Temple's bound with a proved gap for a 16-site piece of the square lattice in the Hubbard model

The sites, with one orbital each, lie on a square grid:

 1   2   3       4
 5   6   7   8   9
10  11  12  13  14
15  16

The 22 nearest-neighbour bonds are 1–2–3, 5–6–7–8–9, 10–11–12–13–14, 15–16, 1–5, 2–6, 3–7, 4–9, 5–10, 6–11, 7–12, 8–13, 9–14, 10–15 and 11–16. The Hamiltonian is H = −t Σ hᵢⱼ + U Σ nᵢ↑nᵢ↓, where hᵢⱼ = Σσ (c†ᵢσ cⱼσ + h.c.) hops along a bond. Here t = 1 and U = 4, so energies are in units of t.

With five electrons and total spin 3/2, this finite lattice model has 24,752 multiplets, with energies E₀ ≤ E₁ ≤ …. We bound E₀ from both sides, using only products of the Hamiltonian with vectors.

Bounds are rounded outwards: lower ones (including Temple's ρ) down, and upper ones (the mean energies) up. Differences and percentages come from the printed numbers.

Temple's inequality says that a state with mean energy m and variance σ² gives E₀ ≥ m − σ²/(ρ − m), provided that m < ρ ≤ E₁. It follows from ⟨(H − E₀)(H − ρ)⟩ ≥ 0. A Ritz value for E₁ is an upper bound, so it can't serve as ρ. But the repulsion is positive, so no level Eⱼ falls as U grows, and at U = 0 all are known. The one-electron levels are ±3.0815, ±2.3376, ±1.8938, ±1.4429, ±0.8747, ±0.6070, ±0.4879 and 0 (twice). Listing their occupations from the lowest up, the free quartets begin:

level | occupations | energy
E₀ | 2111 | −11.8373
E₁ | 21101 | −11.2691
E₂ | 1211 | −11.0934
E₃ | 211001 | −11.0014
E₄ | 2110001 | −10.8823
E₅ | 21011 | −10.8182

The free E₁ gives ρ = −11.270, but at U = 4 the best trial state has m = −11.1507523, which is above it. So start from E₄ ≥ −10.883 and raise U in steps, with the start and the steps planned from the numerical low spectrum up to the final U. Eⱼ ≥ x means that at most j levels lie below x, so finding i of them in a window under x leaves at most j − i below the window, there and at all larger U. Residuals verify each value to 10⁻⁴ (0.3 s in all, without the planning).

U | known | eigenvalues found below that | conclusion
0.45 | E₄ ≥ −10.883 | −10.8874 | E₃ ≥ −10.888
0.85 | E₃ ≥ −10.888 | −10.8992 | E₂ ≥ −10.900
1.8 | E₂ ≥ −10.900 | −10.9061 | E₁ ≥ −10.907

So ρ = −10.907 is valid at U = 4, whereas such a chain from E₂ or E₃ is estimated to end near −11.11 or −11.02. The trial states are Lanczos vectors grown from the free ground quartet, which has Σ⟨nᵢ↑nᵢ↓⟩ = 0.0073 + 0.0189 + 0.0075 + 0.0002 + 0.0210 + 0.0421 + 0.0480 + 0.0122 + 0.0057 + 0.0180 + 0.0430 + 0.0279 + 0.0098 + 0.0026 + 0.0036 + 0.0051 = 0.2729, and so m ≈ −11.8373 + 4×0.2729. The tridiagonal matrix begins with −10.75, −2.05, −3.74, −3.18, −2.99 on its diagonal and 1.78, 2.62, 3.29, 3.73 beside it. Lehmann's bound is Temple's for the vector of the same Krylov space that makes it highest. Widths are shares of the 0.406 that m gains in all.

Lanczos steps | m ≥ E₀ | σ² | ρ − m | Temple | width | Lehmann | width
0 | −10.745 | 3.18 | −0.162 | no bound | – | no bound | –
1 | −11.096 | 0.257 | 0.189 | −12.46 | 336% | −12.37 | 314%
2 | −11.135 | 0.0617 | 0.228 | −11.41 | 68% | −11.36 | 55%
3 | −11.1447 | 0.0210 | 0.2377 | −11.234 | 22% | −11.207 | 15%
4 | −11.148 | 0.00772 | 0.241 | −11.181 | 8.1% | −11.169 | 5.2%
6 | −11.15005 | 0.00160 | 0.24305 | −11.1567 | 1.6% | −11.1536 | 0.87%
8 | −11.1505 | 0.000746 | 0.2435 | −11.1536 | 0.76% | −11.1517 | 0.30%
10 | −11.15067 | 0.000267 | 0.24367 | −11.1518 | 0.28% | −11.15107 | 0.099%
12 | −11.150729 | 0.000091 | 0.243729 | −11.15111 | 0.094% | −11.15086 | 0.032%
15 | −11.1507523 | 0.000019 | 0.2437523 | −11.150831 | 0.019% | −11.150780 | 0.0068%

Taking E₀ ≈ −11.1507523, after two steps the upper bound is off by 0.016 and Temple's by 0.26. The inequality allows the admixed states to sit at ρ, 0.244 above E₀, while their typical excitation energy σ²/(m − E₀) is 0.0617/0.016 ≈ 3.9. The numerical E₁ ≈ −10.652 in place of ρ would narrow Temple's last bracket by a factor of 2.05. Temple's last bound is −11.150831, and Lehmann's best gives −11.150780 ≤ E₀ ≤ −11.1507523. This quartet is nondegenerate, with the next at least 0.2437523 higher.